Frustrating spins 1/2 on a 10-site fragment of the body-centred cubic lattice

All 10 sites have spin s = 1/2. H = Σ J Sᵢ·Sⱼ over 15 bonds:
J = 1 on 1–3, 1–4, 3–6, 4–6, 5–7, 5–8, 7–10, 8–10
J = −1 on 1–2, 2–6, 4–7, 5–9, 9–10
J = x on 3–7, 4–8
As x rises from 0, bound the first point x* at which the ground state's total spin changes.

Bounds are rounded outwards (lower ones down, upper ones up), and the intercepts and slopes of the states' lines are rounded up. Percentages come from the printed bounds.

Write H = A + xB. For x ≤ 0, Lieb–Mattis applies to the sublattices {1,2,5,6,9,10} and {3,4,7,8}, of spins 6×1/2 = 3 and 4×1/2 = 2, so S = 1. Let E be the lowest energy with S = 1, and F that of the other 5 sectors. Certified diagonalization (<0.1 s) gives, at x = 0:
S | multiplets | energy ≥ | slope ⟨B⟩ ≤
0 | 42 | −4.579 | 0.022
1 | 90 | −4.648 | 0.181
2 | 75 | −3.827 | 0.371
3 | 35 | −2.828 | 0.250
4 | 9 | −1.101 | 0.501
The one sector left out has energy ≥ 0.749.

Split B into solvable pieces:
  S₃·S₇ ≥ −(1/2)×(1/2 + 1) = −0.75; likewise S₄·S₈
So B ≥ −2×0.75 = −1.5. By Weyl, F ≥ −4.579 − 1.5x while E's state at x = 0 gives E ≤ −4.647 + 0.181x, so x* ≥ 0.068/1.681 ≥ 0.0404.

E and F are concave, so they lie above their chords and below their states' lines ⟨A⟩ + x⟨B⟩. The spin holds while one of E's lines is under F's chords, and has changed once one of F's lines is under E's chords. A coarse scan first finds the spin changed at x = 0.5, so start there.
x = 0.5: E ≥ −4.609 with line −4.583 − 0.048x, and F ≥ −4.625 (S = 0) with line −4.515 − 0.217x.
  −4.647 + 0.181x minus F's chord is −0.068 at 0 and 0.0685 at 0.5, so x* ≥ 0.5×0.068/0.1365 ≥ 0.24.
  −4.515 − 0.217x minus E's chord is 0.133 at 0 and −0.0145 at 0.5, so x* ≤ 0.5×0.133/0.1475 ≤ 0.46.
x = 0.3: E ≥ −4.61 with line −4.627 + 0.061x, and F ≥ −4.592 (S = 0) with line −4.557 − 0.112x.
  [0, 0.3] is safe: at worst, at 0.3, −4.608 < −4.592.
  −4.627 + 0.061x minus F's chord is −0.0167 at 0.3 and 0.0285 at 0.5, so x* ≥ 0.3 + 0.2×0.0167/0.0452 ≥ 0.373.
  −4.515 − 0.217x minus E's chord is 0.0299 at 0.3 and −0.0145 at 0.5, so x* ≤ 0.3 + 0.2×0.0299/0.0444 ≤ 0.435.
x = 0.4: E ≥ −4.607 with line −4.609 + 0.01x, and F ≥ −4.606 (S = 0) with line −4.539 − 0.163x.
  −4.609 + 0.01x minus F's chord is −0.014 at 0.3 and 0.001 at 0.4, so x* ≥ 0.3 + 0.1×0.014/0.015 ≥ 0.393.
  −4.539 − 0.163x minus E's chord is 0.0028 at 0.4 and −0.0115 at 0.5, so x* ≤ 0.4 + 0.1×0.0028/0.0143 ≤ 0.420.
x = 0.395: E ≥ −4.6063 with line −4.611 + 0.0122x, and F ≥ −4.6046 (S = 0) with line −4.5408 − 0.1612x.
  [0.3, 0.395] is safe: at worst, at 0.395, −4.606 < −4.605.
  [0.395, 0.4] is safe: at worst, at 0.4, −4.6061 < −4.6060.
  −4.611 + 0.0122x minus F's chord is −0.00012 at 0.4 and 0.0201 at 0.5, so x* ≥ 0.4 + 0.1×0.00012/0.02022 ≥ 0.400.
  −4.5408 − 0.1612x minus E's chord is 0.00172 at 0.4 and −0.0124 at 0.5, so x* ≤ 0.4 + 0.1×0.00172/0.01412 ≤ 0.413.
x = 0.42: E ≥ −4.6061 with line −4.6054 − 0.0015x, and F ≥ −4.6088 (S = 0) with line −4.5354 − 0.1744x.
  −4.611 + 0.0122x minus F's chord is −0.00012 at 0.4 and 0.002924 at 0.42, so x* ≥ 0.4 + 0.02×0.00012/0.003044 ≥ 0.4007.
  −4.5408 − 0.1612x minus E's chord is 0.00172 at 0.4 and −0.002404 at 0.42, so x* ≤ 0.4 + 0.02×0.00172/0.004124 ≤ 0.4084.
x = 0.405: E ≥ −4.6062 with line −4.6088 + 0.0068x, and F ≥ −4.6062 (S = 0) with line −4.5387 − 0.1665x.
  −4.611 + 0.0122x minus F's chord is −0.00012 at 0.4 and 0.000141 at 0.405, so x* ≥ 0.4 + 0.005×0.00012/0.000261 ≥ 0.4022.
  −4.5387 − 0.1665x minus E's chord is 0.0000675 at 0.405 and −0.00253 at 0.42, so x* ≤ 0.405 + 0.015×0.0000675/0.0025975 ≤ 0.4054.
x = 0.404: E ≥ −4.6062 with line −4.609 + 0.0073x, and F ≥ −4.6061 (S = 0) with line −4.5389 − 0.1659x.
  −4.611 + 0.0122x minus F's chord is −0.00012 at 0.4 and 0.0000288 at 0.404, so x* ≥ 0.4 + 0.004×0.00012/0.0001488 ≥ 0.4032.

So 0.4032 ≤ x* ≤ 0.4054. The width is 0.55% of the lower end, and Weyl's bound reached 10% of that end. To first order in x, S = 0 would cross at (−4.579 + 4.648)/(0.181 − 0.022) ≈ 0.434. Classical spins start to cant near 0.333. Further diagonalization finds a ground state with S = 0 at x = 0.407, 0.5, 1, 1.5, 2, 3, 5 and 10.